A Delsarte–Yudin test of the axes through a Reed–Solomon code of length 3 and dimension 2 over GF(3) as a ground state of 1/r⁶ on ℝP⁵

N = 9 undirected axes in ℝ⁶ act as classical particles. Two at an angle θ have the distance r = sin θ. The energy E sums 1/r⁶ over all 36 pairs, and E₀ is its minimum. The candidate is the axes through the values of all polynomials of degree below 2 over GF(3) at 3 fixed points, with each symbol replaced by a vertex of an equilateral triangle centred at 0 and the whole vector normalized.

Bounds are rounded outwards (lower ones down, upper ones up). Unlike other decimals, differences from a bound (also as percentages) use its printed value.

Words that differ in w places have the inner product 1 − (1/2)w. Any 2 symbols determine a word, so inclusion–exclusion counts its partners as 6 at w = 2, 2 at w = 3. For axes these inner products are squared.

With t = cos²θ, a pair has f(t) = 1/(1 − t)³. The zonal polynomials of ℝP⁵ are P₁ = (6t − 1)/5, P₂ = (80t² − 48t + 3)/35, P₃ = (112t³ − 120t² + 30t − 1)/21, … Decimals are calculated from unrounded values, and then rounded.
t | partners n | f | P₁ | P₂ | P₃
0 | 6 | 1 | −1/5 | 3/35 | −1/21
1/4 | 2 | 64/27 | 1/10 | −4/35 | 1/28
So E/N = ½ Σ n f = 145/27. The candidate's structure factors S_k = 1 + Σ n P_k are S₁ = 0, S₂ = 9/7, S₃ = 11/14, so it's a 1-design. Any configuration's S_k are sums of squares, and for h = Σ c_k P_k,
2E/N = 9c₀ − h(1) + Σ n (f − h) + Σ_(k≥1) c_k S_k.
A bound needs h ≤ f and c₁, c₂, … ≥ 0.

Interpolating f at its own 0, 1/4, 1/4 gives Newton coefficients 1, 148/27, 16, and h = 182/81 + (748/81) P₁ + 7 P₂. It proves E₀/N ≥ 0.870, and misses the candidate by (c₂S₂)/2 ≈ 4.50.

With S₁ = 0 the 8 partners have the mean t = 1/16, so Jensen's inequality suggests a tangent there. At t = 1/16, f = 4096/3375 and f′ = 65536/16875, so the tangent is h = 16384/10125 + (32768/10125) P₁. The slack f − h = (256/16875)(t − 1/16)²(491 − 672t + 256t²)/(1 − t)³ is nonnegative on [0, 1). Hence E₀/N ≥ (9c₀ − h(1))/2 = (9 × 16384/10125 − 16384/3375)/2, and
4.854 ≤ E₀/N ≤ 5.371.

These bounds differ by 0.517, which is 9.6% of the upper bound. Of the slack, 16.9% comes from t = 0 and 83.1% from t = 1/4. The candidate is not a ground state: numerical descent reaches a verified E/N ≤ 4.914, which is below the candidate's E/N by 0.456, or 88% of the gap. So 4.854 ≤ E₀/N ≤ 4.914.